The Jordan–Wigner solution of the XY model in a field on an open chain of four sites

Each site has a spin ½ with Pauli matrices X, Y, Z, and a string is a product of these. Enclose the lowest eigenvalue E₀ of
  (a) H = −2X₁X₂ − 3X₂X₃ − 2X₃X₄ − Y₁Y₂ + 2Y₂Y₃ − Y₃Y₄ − Z₁ − 2Z₂ − 2Z₃ − Z₄
  (b) H = −2X₁X₂ − 2X₂X₃ − 2X₃X₄ + 2Y₁Y₂ + 2Y₂Y₃ + 2Y₃Y₄ − 2Z₁ − Z₂ − Z₃ − 2Z₄
  (c) H = −2X₁X₂ + 2X₂X₃ − 2X₃X₄ − Y₁Y₂ − 2Y₂Y₃ − Y₃Y₄ − Z₁ − Z₂ − Z₃ − Z₄

Bounds, including intermediate ones, are rounded outwards (lower ones down, upper ones up). Percentages come from the rounded numbers as printed.

(a) Let aⱼ = Z₁⋯Zⱼ₋₁Xⱼ and bⱼ = Z₁⋯Zⱼ₋₁Yⱼ, which all anticommute and square to 1. Then X₁X₂ = ia₂b₁, X₂X₃ = ia₃b₂, X₃X₄ = ia₄b₃, Y₁Y₂ = ia₁b₂, Y₂Y₃ = ia₂b₃, Y₃Y₄ = ia₃b₄, Z₁ = −ia₁b₁, Z₂ = −ia₂b₂, Z₃ = −ia₃b₃, Z₄ = −ia₄b₄. So H = Σ Mⱼₖ iaⱼbₖ. Rotating the a's and the b's separately makes M diagonal, so the levels are Σ ±ε over its singular values ε.

Here M = [[1, −1, 0, 0], [−2, 2, 2, 0], [0, −3, 2, −1], [0, 0, −2, 1]] and MMᵀ = [[2, −4, 3, 0], [−4, 12, −2, −4], [3, −2, 14, −5], [0, −4, −5, 5]], with characteristic polynomial x⁴ − 33x³ + 290x² − 313x + 36. Its roots x = ε² give
  0.36 < ε < 0.37, where it goes from about 0.23 to −1.5
  1.04 < ε < 1.05, where it goes from about −3.7 to 0.67
  3.82 < ε < 3.83, where it goes from about 23 to −15
  4.13 < ε < 4.14, where it goes from about −48 to 5.8
The lowest level is at least −0.37 − 1.05 − 3.83 − 4.14 = −9.39 and at most −9.350.

So −9.390 ≤ E₀ ≤ −9.350, and the gap 2ε to the next level is at least 0.72. The term-by-term bound, −17, is 81% deeper than this lower bound.

(b) Here M = [[2, 2, 0, 0], [−2, 1, 2, 0], [0, −2, 1, 2], [0, 0, −2, 2]] and MMᵀ = [[8, −2, −4, 0], [−2, 9, 0, −4], [−4, 0, 9, 2], [0, −4, 2, 8]], with characteristic polynomial x⁴ − 34x³ + 393x² − 1768x + 2704 = (x − 13)²(x − 4)². Its roots x = ε² give
  ε² = 13, so ε = √13, twice
  ε² = 4, so ε = 2, twice
The lowest level is −2 − 2 − √13 − √13 = −4 − 2√13 ≈ −11.2111.

So E₀ = −4 − 2√13 ≈ −11.2111, and the gap 2ε to the next level is at least 4. The term-by-term bound, −18, is 61% too low.

(c) Here M = [[1, −1, 0, 0], [−2, 1, −2, 0], [0, 2, 1, −1], [0, 0, −2, 1]] and MMᵀ = [[2, −3, −2, 0], [−3, 9, 0, 4], [−2, 0, 6, −3], [0, 4, −3, 5]], with characteristic polynomial x⁴ − 22x³ + 131x² − 146x + 25. Its roots x = ε² give
  0.45 < ε < 0.46, where it goes from about 0.63 to −0.23
  1.08 < ε < 1.09, where it goes from about −0.13 to 1.6
  2.88 < ε < 2.89, where it goes from about 5.6 to −7.7
  3.5 < ε < 3.51, where it goes from about −28 to 8.6
The lowest level is at least −0.46 − 1.09 − 2.89 − 3.51 = −7.95 and at most −7.910.

So −7.950 ≤ E₀ ≤ −7.910, and the gap 2ε to the next level is at least 0.9. The term-by-term bound, −14, is 76% deeper than this lower bound.